The best order of 6 unequal parallel dipoles in a quartic well

6 classical particles move on the x axis: 2 of kind A (moment q = 2, trap energy 0.5x⁴), 1 of kind B (moment q = 3, trap energy 0.75x⁴), 2 of kind C (moment q = 4, trap energy x⁴) and 1 of kind D (moment q = 6, trap energy 1.5x⁴). A pair at distance r adds qq′/r³. Find the order in the ground state, and enclose its energy E₀.

Bounds, including the cost of other orders, are rounded outwards (lower ones down, upper ones up), and the closest rival's energy down and its slack up. Percentages come from the printed bounds.

In a fixed order each pair energy is convex in x′ − x, so it lies above its tangent at trial positions, a constant force 3qq′/r⁴. The particles then decouple. With G the net force on one from the others, minimizing qx⁴/4 − Gx gives E ≥ E_trial − Σ [qx⁴/4 − Gx + ¾(G⁴/q)^(1/3)] for that whole order. Take ABDCCA at −2.546, −1.667, −0.603, 0.539, 1.574, 2.52. For each later particle, a row gives the distance, the pair energy and the force on that particle.
A₁ | 0.879, 8.83455, 30.1521 | 1.943, 1.63592, 2.5259 | 3.085, 0.27247, 0.265 | 4.12, 0.11439, 0.0833 | 5.066, 0.03077, 0.0182
B₂ | 1.064, 14.94334, 42.1335 | 2.206, 1.1178, 1.5201 | 3.241, 0.35249, 0.3263 | 4.187, 0.08174, 0.0586
D₃ | 1.142, 16.11436, 42.3319 | 2.177, 2.32614, 3.2055 | 3.123, 0.39397, 0.3785
C₄ | 1.035, 14.43108, 41.8292 | 1.981, 1.02905, 1.5584
C₅ | 0.946, 9.44967, 29.9672
particle | G | qx³ | slack
A₁ | −33.0445 | −33.0069 | 1.81×10⁻⁵
B₂ | −13.8864 | −13.8972 | 2.34×10⁻⁶
D₃ | −1.2565 | −1.3155 | 0.000269
C₄ | 0.7294 | 0.6264 | 0.00147
C₅ | 15.4771 | 15.5982 | 0.000247
A₆ | 31.9809 | 32.006 | 8.28×10⁻⁶
The rows' pair energies sum to 10.8881 + 16.49537 + 18.83447 + 15.46013 + 9.44967, and the trap adds 53.38498. The minimum for ABDCCA is therefore in [124.5107, 124.5128].

trial for ABDCCA | lower | upper | gap/E₀
equal spacing 1 from −2.5, matched to the equilibrium | 73 | 129 | 45%
equilibrium rounded to 0.1 | 78 | 126 | 39%
equilibrium rounded to 0.01 | 124.32 | 124.52 | 0.16%
equilibrium rounded to 0.001 | 124.5107 | 124.5128 | 0.0017%

The closest rival, ACBDCA, taken at −2.525, −1.582, −0.616, 0.451, 1.583, 2.528, has the unbalanced forces −0.07, 0.068, 0.013, 0.003, −0.012, 0.004, so it can't go below its energy less its slack, 124.754 − 0.001 = 124.753. Certifying all 90 orders (up to reflection) at their equilibria, in interval arithmetic, took 0.08 s. The table has the lowest 14 and the highest two.
rank | order | spacings | E, at least
1 | ABDCCA | 0.88, 1.06, 1.14, 1.03, 0.95 | 124.5126
2 | ACBDCA | 0.94, 0.97, 1.07, 1.13, 0.95 | 124.754
3 | ABCDCA | 0.88, 0.97, 1.14, 1.14, 0.95 | 124.770
4 | ACCBDA | 0.94, 1.02, 0.97, 1.06, 1.05 | 124.776
5 | ABCCDA | 0.87, 0.96, 1.03, 1.13, 1.05 | 124.837
6 | ACBCDA | 0.94, 0.96, 0.96, 1.13, 1.05 | 125.016
7 | AADCCB | 0.79, 0.97, 1.14, 1.03, 1.00 | 126.52
8 | ACCDAB | 0.94, 1.03, 1.13, 0.97, 0.85 | 126.94
9 | ACCADB | 0.94, 1.02, 0.88, 0.97, 1.10 | 126.95
10 | AACCDB | 0.79, 0.88, 1.03, 1.13, 1.10 | 127.00
11 | ACDACB | 0.94, 1.12, 0.97, 0.88, 0.99 | 127.10
12 | AACDCB | 0.79, 0.88, 1.13, 1.13, 1.00 | 127.14
13 | ADACCB | 1.04, 0.96, 0.88, 1.02, 0.99 | 127.21
14 | ACADCB | 0.94, 0.88, 0.97, 1.13, 1.00 | 127.24
89 | CAABCD | 0.86, 0.72, 0.79, 0.93, 1.10 | 139.27
90 | CBAACD | 0.94, 0.78, 0.71, 0.84, 1.10 | 139.33
The first equilibrium's energy is at most 124.5127. So 124.5126 ≤ E₀ ≤ 124.5127, and the ground state is ABDCCA. Any inequivalent order costs at least 0.24 more, about 0.19% of E₀.